Four bosons on a ring with two barriers

Four bosons (ħ = m = 1) move in the continuum on a ring of circumference 4, with −2 ≤ x ≤ 2, in the potential v(x) = 0.2χ[−1.25, −0.75] + 0.2χ[0.75, 1.25], where χ is 1 on its interval and 0 elsewhere. They have the Rydberg-dressed repulsion w(r) = 0.5/[1 + r⁶] along the chord r = (4/π)|sin(πΔx/4)|. E is the lowest level without flux. What does a flux Φ of half a quantum do?

Bounds, including those on w and one-particle levels, are rounded outwards (lower ones down, upper ones up). Gaps come from the printed numbers.

The lowest one-particle levels are:
Φ | orbital | free wavenumber | energy to first order in v | certified at least
0 | 1 | 0 | 0 + 0.050 | 0.049
0 | 2, 3 | ±(1/2)π | 1.234 + 0.050 ± 0.045 | 1.238, 1.328
½ | 1, 2 | ±(1/4)π | 0.308 + 0.050 ± 0 | 0.357, 0.357
Dropping w gives E ≥ 4 × 0.049 = 0.196, and w ≥ w(4/π) ≥ 0.095 for each of six pairs raises that to 0.766.

A preliminary trial state gives E ≤ 2.03. Bazley's inequality w ≥ P[P(w + c)⁻¹P]⁻¹P − c holds for any projection P and shift c > 0. If P keeps the orbital products with energy under the cutoff 2.03 + 6c, all others stay at or above 2.03, and a finite matrix gives the bound. Projected singly, the pairs in the orbitals (1,1,1,1), even or odd under exchange, would trade means for harmonic means:
pair | number | ⟨w⟩ | 1/⟨1/(w + 0.1)⟩ − 0.1
(1,1) even | 6 | 0.314 | 0.243
First order is about 0.196 + 6 × 0.314 ≈ 2.080. The cutoff 2.63 keeps four states and gives 1.835. The best trial state's main configurations in the first eight orbitals have these uncertified weights.
orbitals | energy | in that matrix's lowest state | in the best trial state
(1,1,1,1) | 4 × 0.049 = 0.196 | 0.9908 | 0.9821
(1,1,2,2) | 2 × 0.049 + 2 × 1.238 = 2.574 | 0.0092 | 0.0097
(1,1,3,3) | 2 × 0.049 + 2 × 1.328 = 2.754 | left out | 0.0081
all others | – | under 0.0005 | 0.0001

Rayleigh–Ritz gives upper bounds, and gaps are relative to w's effect, 1.83.
c | cutoff | states | lower | upper | gap | time
0.1 | 2.63 | 4 | 1.83 | 2.06 | 13% | 30 ms
0.5 | 5.03 | 11 | 2.0204 | 2.0265 | 0.33% | 30 ms
1 | 8.03 | 27 | 2.0231 | 2.0261 | 0.16% | 40 ms
2 | 14.03 | 65 | 2.0247 | 2.0259 | 0.066% | 40 ms
5 | 32.03 | 244 | 2.025744 | 2.025763 | 0.0010% | 80 ms
So 2.025744 ≤ E ≤ 2.025763. The trial state has ⟨Σw⟩ ≈ 1.78 and largest natural occupations 3.964, 0.020, 0.016, under 0.001.

The same method encloses the other state.
state | bound without w | main orbitals and weight | lower | upper | minus E
lowest level at Φ = ½ | 1.428 | degenerate | 3.256858 | 3.256877 | [1.231095, 1.231133]
The flux raises the ground state by between 1.231095 and 1.231133.

Other repulsions give:
w | ground state at Φ = 0 | at Φ = ½ | shift
0.05/[1 + r⁶] | [0.38393, 0.38395] | [1.61635, 1.61636] | [1.23240, 1.23243]
0.125/[1 + r⁶] | [0.66318, 0.66320] | [1.89535, 1.89537] | [1.23215, 1.23219]
0.25/[1 + r⁶] | [1.12317, 1.12318] | [2.35496, 2.35497] | [1.23178, 1.23180]
0.75/[1 + r⁶] | [2.90960, 2.90963] | [4.14010, 4.14014] | [1.23047, 1.23054]